Smearing bounds for an electron gas in two bands

Point charges Z fill space on a rigid background of charge density −3/(4πr_s³), with Coulomb forces, in Hartree units. We bound the ground-state energy per particle, ε, at r_s = 0.3, 1.5, 20 and 80.

Species | Fixed share | Z | Principal masses | Statistics
A | 0.9 | 1 | 1, 1, 5 | Fermi, twelve flavours
B | 0.1 | 1 | 4, 4, 20 | Fermi, twelve flavours

Bounds are rounded outwards (lower ones down, upper ones up), and each species' trial energy is rounded up. Gaps come from the printed numbers.

Following Lieb and Narnhofer, smear each charge over a radius R, with a share Q(y) of it within yR. By Newton's theorem that lowers the repulsion, and with the self-energies Z²α/R added the electrostatic energy is positive. Here α = (1 + ∫₀¹Q²/y² dy)/2. The background costs ZβR²/(2r_s³) more, with β = ∫₀¹y² dQ. The best R = r_s∛(Zα/β) bounds the potential energy by −cZ^(5/3)/r_s, where c = (3/2)∛(α²β).

(a) The density ∝ y³(1 + 2y²)(1 − y²) has Q = (20/11)y⁶ + (15/11)y⁸ − (24/11)y¹⁰, so Q²/y² = (400/121)y¹⁰ + (600/121)y¹² − (735/121)y¹⁴ − (720/121)y¹⁶ + (576/121)y¹⁸. Then 2α = 1 + 400/1331 + 600/1573 − 49/121 − 720/2057 + 576/2299 = 6581024/5588869, and β = 15/11 + 12/11 − 20/11 = 7/11. So ∛(α/β) = 0.9744 and c ≤ 0.9064.

(b) The density ∝ (1 + 2y)(1 − y)² has Q = 5y³ − 9y⁵ + 5y⁶, so Q²/y² = 25y⁴ − 90y⁶ + 50y⁷ + 81y⁸ − 90y⁹ + 25y¹⁰. Then 2α = 1 + 5 − 90/7 + 25/4 + 9 − 9 + 25/11 = 513/308, and β = 3 − 45/7 + 15/4 = 9/28. So ∛(α/β) = 1.373 and c ≤ 0.9096.

(c) The density ∝ (1 + y³)(1 − y³)/y² has Q = (7/6)y − (1/6)y⁷, so Q²/y² = 49/36 − (7/18)y⁶ + (1/36)y¹². Then 2α = 1 + 49/36 − 1/18 + 1/468 = 30/13, and β = 7/18 − 7/54 = 7/27. So ∛(α/β) = 1.645 and c ≤ 1.0523.

The uniform ball has α = β = 3/5 and c = 9/10, the best of these. Ideal Fermi seas, with the masses' geometric mean, bound the kinetic energy by (0.9 × 0.18242 + 0.1 × 0.010540)/r_s² = 0.16523/r_s². From above, fermions take the best of a Fermi sea, a polarized one and a polarized determinant of Gaussians on a bcc lattice. The species are either mixed but independent, or apart in neutral domains, and the table has each one's energy per particle.

r_s | 0.3 | 1.5 | 20 | 80
ε ≥, (a) | −1.186 | −0.5309 | −0.04491 | −0.01131
ε ≥, (b) | −1.197 | −0.5330 | −0.04507 | −0.01135
ε ≥, (c) | −1.672 | −0.6281 | −0.05221 | −0.01313
ε ≥, uniform balls | −1.165 | −0.5266 | −0.04459 | −0.01123
A mixed | 1.259 (sea) | −0.0725 (sea) | −0.02962 (crystal) | −0.00910 (crystal)
B mixed | −0.252 (sea) | −0.1671 (crystal) | −0.01852 (crystal) | −0.00491 (crystal)
ε ≤, mixed | 1.108 | −0.0819 | −0.02851 | −0.00868
A apart | 1.379 (sea) | −0.0721 (sea) | −0.03042 (crystal) | −0.00939 (crystal)
B apart | −0.251 (sea) | −0.2503 (polarized) | −0.03758 (crystal) | −0.01029 (crystal)
ε ≤, apart | 1.216 | −0.0899 | −0.03113 | −0.00948
best gap/(0.9/r_s) | 76% | 73% | 30% | 16%